The best order of 7 unequal ions in a linear harmonic trap

7 classical particles move on the x axis: 6 of kind A (charge q = 1, trap energy 0.5x²) and 1 of kind B (charge q = 2, trap energy x² + 0.2x). A pair at distance r adds qq′/r. Find the order in the ground state, and enclose its energy E₀.

Bounds, including the cost of other orders, are rounded outwards (lower ones down, upper ones up), and the closest rival's energy down and its slack up. Percentages come from the printed bounds.

In a fixed order each pair energy is convex in x′ − x, so it lies above its tangent at trial positions, a constant force qq′/r². The particles then decouple. With G the net force on one from the others and the linear term, minimizing kx²/2 − Gx, where k = q, gives E ≥ E_trial − Σ (kx − G)²/(2k) for that whole order. Take AABAAAA at −2.41, −1.58, −0.66, 0.21, 0.88, 1.59, 2.42. For each later particle, a row gives the distance, the pair energy and the force on that particle.
A₁ | 0.83, 1.20482, 1.452 | 1.75, 1.14286, 0.653 | 2.62, 0.38168, 0.146 | 3.29, 0.30395, 0.092 | 4, 0.25, 0.063 | 4.83, 0.20704, 0.043
A₂ | 0.92, 2.17391, 2.363 | 1.79, 0.55866, 0.312 | 2.46, 0.4065, 0.165 | 3.17, 0.31546, 0.1 | 4, 0.25, 0.063
B₃ | 0.87, 2.29885, 2.642 | 1.54, 1.2987, 0.843 | 2.25, 0.88889, 0.395 | 3.08, 0.64935, 0.211
A₄ | 0.67, 1.49254, 2.228 | 1.38, 0.72464, 0.525 | 2.21, 0.45249, 0.205
A₅ | 0.71, 1.40845, 1.984 | 1.54, 0.64935, 0.422
A₆ | 0.83, 1.20482, 1.452
particle | G | kx | slack
A₁ | −2.449 | −2.41 | 0.00076
A₂ | −1.551 | −1.58 | 0.00042
B₃ | −1.275 | −1.32 | 0.00051
A₄ | 0.142 | 0.21 | 0.0023
A₅ | 0.922 | 0.88 | 0.00088
A₆ | 1.615 | 1.59 | 0.00031
A₇ | 2.396 | 2.42 | 0.00029
The rows' pair energies sum to 3.49035 + 3.70453 + 5.13579 + 2.66967 + 2.0578 + 1.20482, and the trap adds 9.05735. The minimum for AABAAAA is therefore in [27.3148, 27.3204].

trial for AABAAAA | lower | upper | gap/E₀
equal spacing 0.8 from −2.3, matched to the equilibrium | 25.5 | 27.6 | 7.7%
equilibrium rounded to 0.1 | 27.18 | 27.34 | 0.59%
equilibrium rounded to 0.01 | 27.3148 | 27.3204 | 0.020%
equilibrium rounded to 0.001 | 27.319849 | 27.319909 | 0.00022%

The closest rival, ABAAAAA, taken at −2.369, −1.304, −0.417, 0.244, 0.907, 1.611, 2.432, has the unbalanced forces −0.003, 0.007, −0.004, 0.007, −0.007, −0.0001, 0.0003, so it can't go below its energy less its slack, 27.3425 − 0.0001 = 27.3424. Certifying all 7 orders at their equilibria, in interval arithmetic, took under 0.01 s.
rank | order | spacings | E, at least
1 | AABAAAA | 0.84, 0.92, 0.87, 0.68, 0.71, 0.82 | 27.319904
2 | ABAAAAA | 1.07, 0.89, 0.66, 0.66, 0.70, 0.82 | 27.3425
3 | AAABAAA | 0.82, 0.72, 0.86, 0.88, 0.72, 0.83 | 27.3974
4 | BAAAAAA | 0.95, 0.67, 0.65, 0.66, 0.70, 0.82 | 27.507
5 | AAAABAA | 0.82, 0.70, 0.67, 0.85, 0.94, 0.85 | 27.568
6 | AAAAABA | 0.82, 0.70, 0.66, 0.65, 0.86, 1.08 | 27.849
7 | AAAAAAB | 0.82, 0.70, 0.65, 0.64, 0.66, 0.92 | 28.294
The first equilibrium's energy is at most 27.319905. So 27.319904 ≤ E₀ ≤ 27.319905, and the ground state is AABAAAA. Any other order costs at least 0.022 more, about 0.081% of E₀.